Sums of squares for a spin-½ chain with XXX, YXY and XZ terms

Each site n ∈ ℤ has a spin ½, with Pauli matrices Xₙ, Yₙ, Zₙ, and

H = Σₙ [−XₙXₙ₊₁Xₙ₊₂ − 1.5 YₙXₙ₊₁Yₙ₊₂ + 0.25 XₙZₙ₊₁].

Bound the ground-state energy per site, e, by writing H as a constant plus squares.

Bounds are rounded outwards (lower ones down, upper ones up), but values after ≈ are rounded to the nearest. Gaps come from the printed numbers.

Term by term, e ≥ −2.75. Anticommuting terms do better, with a term shared among its translates where that helps: (−1.5Y₁X₂Y₃ − X₂X₃X₄ + 0.125X₂Z₃ + 0.125X₃Z₄)² = 3.28125, so e ≥ −√3.28125 ≥ −1.812.

A square A†A has a nonnegative mean, and a Pauli string's lies in [−1, 1]. Write ≃ for equality once summed over translates.
A = 11 + 2X₃Z₄ + 3Z₁Z₃ − 9Y₂X₃Y₄ − 5X₃X₄X₅ has A†A = 240 + 44X₃Z₄ + 66Z₁Z₃ − 198Y₂X₃Y₄ − 110X₃X₄X₅ ≃ 240 + 44X₁Z₂ + 66Z₁Z₃ − 110X₁X₂X₃ − 198Y₁X₂Y₃.
B = 1 − Z₁Z₃ − X₁X₂X₃ − Y₁X₂Y₃ has B†B = 4 − 4Z₁Z₃ − 4X₁X₂X₃ − 4Y₁X₂Y₃.
The summand of H is then ≃ (1/176) A†A + (3/32) B†B − 153/88, so e ≥ −153/88 ≈ −1.7386.

Matrix-product states of bond dimension χ give e ≤ −1.151 (χ = 2), −1.49999 (χ = 4), −1.548 (χ = 8), −1.592 (χ = 16) and −1.593 (χ = 32). From its unrounded means, the best has ⟨A†A⟩ = 22.44 and ⟨B†B⟩ = 0.19. With their weights these contribute 0.128 + 0.018 = 0.146, which up to rounding is its excess over −153/88. The best product state found has −1.010, which puts the correlation energy at about 0.583. Gaps to −1.593 below are fractions of that.

A semidefinite program finds the best squares built from all strings, of limited length, in a window of sites, with leftover terms of H bounded by their size:

most factors | most sites spanned | window | strings | e ≥ | gap | time
1 | 1 | 4 | 13 | −2.75 | 198% | 0.01 s
1 | 1 | 12 | 37 | −2.75 | 198% | 0.03 s
2 | 2 | 4 | 40 | −1.816 | 38% | 0.03 s
2 | 2 | 10 | 112 | −1.816 | 38% | 0.4 s
2 | 3 | 6 | 100 | −1.724 | 22% | 0.3 s
3 | 3 | 4 | 112 | −1.810 | 37% | 0.2 s
3 | 3 | 6 | 208 | −1.722 | 22% | 2 s
2 | 3 | 10 | 184 | −1.710 | 20% | 3 s

So −1.710 ≤ e ≤ −1.593. The lower bound comes from the row (2, 3, 10), by a separate certificate that is not printed. The row (2, 3, 6) falls from −1.724 to −1.779 when the squares may not use Xₙ anywhere, −1.777 without XₙXₙ₊₁, −1.775 without YₙYₙ₊₂, −1.730 without YₙXₙ₊₂, −1.728 without XₙYₙ₊₂, −1.728 without ZₙYₙ₊₂, −1.728 without XₙZₙ₊₁ and −1.727 without ZₙXₙ₊₁. Other strings, which it uses no more than these, were not tested.

uncertified mean | best row's optimum | trial state
XₙXₙ₊₁Xₙ₊₂ | 0.433 | 0.180
YₙXₙ₊₁Yₙ₊₂ | 0.842 | 0.933
XₙZₙ₊₁ | −0.058 | −0.056
ZₙZₙ₊₂ | −0.291 | −0.160